Exactly solvable pieces for the SU(3) Heisenberg model on the frustrated bilayer Lieb lattice, J = (1, 1, 1, 1)

SU(3) spins, each with three colours, sit on the infinite frustrated bilayer Lieb lattice. Its 2D cell has six sites (A1, A2, B1 to B4), and B1(0,−1) is B1 shifted by (0,−1) cells. Each cell's 19 bonds form four symmetry classes:
class 1, J₁ = 1: A1–B1, A1–B1(0,−1), A1–B4, A1–B4(−1,0), A2–B2, A2–B2(0,−1), A2–B3, A2–B3(−1,0) (in a layer, making separate nets)
class 2, J₂ = 1: A1–A2 (rungs, making dimers)
class 3, J₃ = 1: B1–B2, B3–B4 (rungs, making dimers)
class 4, J₄ = 1: A1–B2, A1–B2(0,−1), A1–B3, A1–B3(−1,0), A2–B1, A2–B1(0,−1), A2–B4, A2–B4(−1,0) (diagonals between the layers, making separate nets)
H = Σ J Pᵢⱼ counts each bond once, and Pᵢⱼ swaps two sites' colours. Bound the ground-state energy per site, e.

Decimal bounds are rounded outwards (lower ones down, upper ones up). Gaps and percentages come from the printed numbers.

Let pₖ be the mean of ⟨P⟩ over class k. The classes have 4/3, 1/6, 1/3 and 4/3 bonds per site, so e = (4/3)p₁ + (1/6)p₂ + (1/3)p₃ + (4/3)p₄. An operator inequality on a small piece, averaged over its symmetry copies, constrains p₁, p₂, p₃ and p₄ in any state. Minimizing e under such constraints gives a lower bound. A piece's sites are numbered as listed. The sum C of all swaps within a set equals Σ (column − row) over the boxes of its Young diagram, which has at most three rows, and subsets' diagrams combine by the Littlewood–Richardson rule. Diagrams are given by row lengths, in the order of the C terms.

Single bonds allow −1 ≤ p₁, p₂, p₃, p₄ ≤ 1, so e ≥ −19/6, with the optimum p = (−1, −1, −1, −1).

Stars.
(a) On the five-arm star {B1, A1, A2, B2, A1(0,1), A2(0,1)}, P₁₂+P₁₃+P₁₄+P₁₅+P₁₆ = C(1…6) − C(2…6) has minimum −2, at [3,2,1] [3,2] (C = 0, 2) and [4,1,1] [4,1] (C = 3, 5), and next −1, for example at [2³] [2,2,1] (C = −3, −2). Its bonds 1–2, 1–5 (class 1), 1–4 (class 3) and 1–3, 1–6 (class 4) give 2p₁ + p₃ + 2p₄ ≥ −2, which the last optimum's −5 violates.
(b) On the nine-arm star {A1, A2, B1, B2, B3, B4, B1(0,−1), B2(0,−1), B3(−1,0), B4(−1,0)}, P₁₂+P₁₃+P₁₄+P₁₅+P₁₆+P₁₇+P₁₈+P₁₉+P₁,₁₀ = C(1…10) − C(2…10) has minimum −2, at [5,4,1] [5,4] (C = 10, 12), [6,3,1] [6,3] (C = 13, 15), [7,2,1] [7,2] (C = 18, 20) and others, and next −1. Its bonds 1–3, 1–6, 1–7, 1–10 (class 1), 1–2 (class 2) and 1–4, 1–5, 1–8, 1–9 (class 4) give 4p₁ + p₂ + 4p₄ ≥ −2, which the last optimum's −9 violates.
By (a) and (b), e = (1/3)(2p₁ + p₃ + 2p₄) + (1/6)(4p₁ + p₂ + 4p₄) ≥ −2/3 − 1/3 = −1, now at p = (0, 0, −1, −1/2).

Simplices.
(c) On the tetrahedron {A1, A2, B1, B2}, P₁₂+P₁₃+P₁₄+P₂₃+P₂₄+P₃₄ = C(1…4) has minimum −2, at [2,1,1], and next 0, at [2,2]. Its bonds 1–3, 2–4 (class 1), 1–2 (class 2), 3–4 (class 3) and 1–4, 2–3 (class 4) give 2p₁ + p₂ + p₃ + 2p₄ ≥ −2, which the last optimum's −2 just meets.
They gain nothing, as p = (0, 0, −1, −1/2) still satisfies all 3 inequalities kept for these pieces. The others are p₁ + p₂ + p₄ ≥ −3, from equal weights on the triangle {A1, A2, B2}; and p₁ + p₃ + p₄ ≥ −3, from equal weights on the triangle {A1, B1, B2}.

Complete multipartite pieces gain nothing, as p = (0, 0, −1, −1/2) still satisfies all 5 inequalities kept for these pieces, which aren't listed here.

Pieces with weighted inner bonds.
(d) On the 6-site piece {B1, B2, A1, A2, A1(0,1), A2(0,1)}, 4P₁₂ + 2(P₁₃+P₁₄+P₁₅+P₁₆+P₂₃+P₂₄+P₂₅+P₂₆) + P₃₄+P₅₆ = 2C(1…6) − 2C(3…6) + C(5,6) + C(3,4) + 2C(1,2) has minimum −6, at [2³] [2,1,1] [1,1] [1,1] [1,1] (C = −3, −2, −1, −1, −1), [3,2,1] [3,1] [2] [1,1] [1,1] (C = 0, 2, 1, −1, −1), [4,1,1] [4] [2] [2] [1,1] (C = 3, 6, 1, 1, −1) and others, and next −4. Its four class-1, two class-2, one class-3 and four class-4 bonds, counted with their weights, give 8p₁ + 2p₂ + 4p₃ + 8p₄ ≥ −6, which the last optimum's −8 violates.
The new optimum also rests on a piece of an earlier kind.
(e) On the eight-arm star {A1, B1, B2, B3, B4, B1(0,−1), B2(0,−1), B3(−1,0), B4(−1,0)}, P₁₂+P₁₃+P₁₄+P₁₅+P₁₆+P₁₇+P₁₈+P₁₉ = C(1…9) − C(2…9) has minimum −2, at [4,4,1] [4,4] (C = 6, 8), [5,3,1] [5,3] (C = 8, 10), [6,2,1] [6,2] (C = 12, 14) and others, and next −1. Its bonds 1–2, 1–5, 1–6, 1–9 (class 1) and 1–3, 1–4, 1–7, 1–8 (class 4) give 4p₁ + 4p₄ ≥ −2, which the last optimum's −2 just meets.
By (e) and (d), e = (1/6)(4p₁ + 4p₄) + (1/12)(8p₁ + 2p₂ + 4p₃ + 8p₄) ≥ −1/3 − 1/2 = −5/6, now at p = (0, 0, −1/2, −1/2).

Trial states give upper bounds.
A group of n sites, antisymmetrized in n colours, has P = −1 inside. Between groups of n and m sites with s colours in common, ⟨P⟩ = s/(nm).
Colour {A1, A2} with 1,2, {B1, B2} with 1,3 and {B3, B4} with 1,3, and repeat in every cell. Then p₁ = 1/4, p₂ = −1, p₃ = −1 and p₄ = 1/4, so e ≤ 1/6 < 0.1667.
Colour {A1, B1, B2} with 1,2,3 and {A2, B3, B4} with 1,2,3, and repeat in every cell. Then p₁ = (2 × (−1) + 6 × 1/3)/8 = 0, p₂ = 1/3, p₃ = −1 and p₄ = (2 × (−1) + 6 × 1/3)/8 = 0, so e ≤ −5/18 < −0.2777.
Random colours have e = 19/18, and the second state gains 4/3 on that.

Each row keeps the pieces above it, except in the last column. Gaps run from the exact fractions above to the −5/18 of the second state, relative to that gain.
pieces added | inequalities kept for these pieces (the strongest for each left side) | e ≥ | gap | e ≥ from these and single bonds
single bonds | 8 | −3.1667 | 217% | −3.1667
stars | 27 | −1.0000 | 54% | −1.0000
simplices | 3 | −1.0000 | 54% | −2.1667
complete multipartite pieces | 5 | −1.0000 | 54% | −1.0834
pieces with weighted inner bonds | 153 | −0.8334 | 42% | −1.0642
The last column also rests on:
  p₂ + p₃ + 2p₄ ≥ −2, from equal weights on the square {A1, B1, A2, B2} (opposite corners first)
  2p₁ + p₂ + p₃ ≥ −2, from equal weights on the square {A1, B2, A2, B1} (opposite corners first)
  8p₁ + 8p₄ ≥ −4, from equal weights on the complete bipartite graph of 2 + 8 sites {A1, A2, B1, B2, B3, B4, B1(0,−1), B2(0,−1), B3(−1,0), B4(−1,0)}
  6p₁ + p₃ + 6p₄ ≥ −5, from weights 2 (1–3, 1–4, 1–5, 2–3, 2–4, 2–5) and 1 (1–2) on the 5-site piece {B1, B2, A1, A2, A1(0,1)}
  8p₁ + 3p₂ + p₃ + 8p₄ ≥ −6, from weights 3 (1–2), 2 (1–3, 1–4, 1–5, 1–6, 2–3, 2–4, 2–5, 2–6) and 1 (5–6) on the 6-site piece {A1, A2, B3, B1(0,−1), B1, B2}
  for simplices, e = (2/3)p₁ + (1/6)(−p₂) + (2/3)p₄ + (1/3)(2p₁ + p₂ + p₃ + 2p₄) ≥ −2/3 − 1/6 − 2/3 − 2/3 = −13/6
  for complete multipartite pieces, e = (1/6)p₃ + (1/12)(p₂ + p₃ + 2p₄) + (1/12)(2p₁ + p₂ + p₃) + (7/48)(8p₁ + 8p₄) ≥ −1/6 − 1/6 − 1/6 − 7/12 = −13/12
  for pieces with weighted inner bonds, e = (5/39)(6p₁ + p₃ + 6p₄) + (1/39)(8p₁ + 3p₂ + p₃ + 8p₄) + (7/156)(8p₁ + 2p₂ + 4p₃ + 8p₄) ≥ −25/39 − 2/13 − 7/26 = −83/78
Of the inequalities kept in all rows together, 176 aren't printed above, as no bound in the table needs them.

So −0.8334 ≤ e ≤ −0.2777. The second state leaves slack 2 in (e) and 8/3 in (d). Multiplied by 1/6 and 1/12, that is 60% and 40% of the gap of 5/9.

Varying J₂ alone needs no new inequality. The bound is then a broken line:
J₂ | optimal p | e ≥
0 to 1 | (−1/2, 1, −1, 0) | −1 + (1/6)J₂
1 to 2 | (0, 0, −1/2, −1/2) | −5/6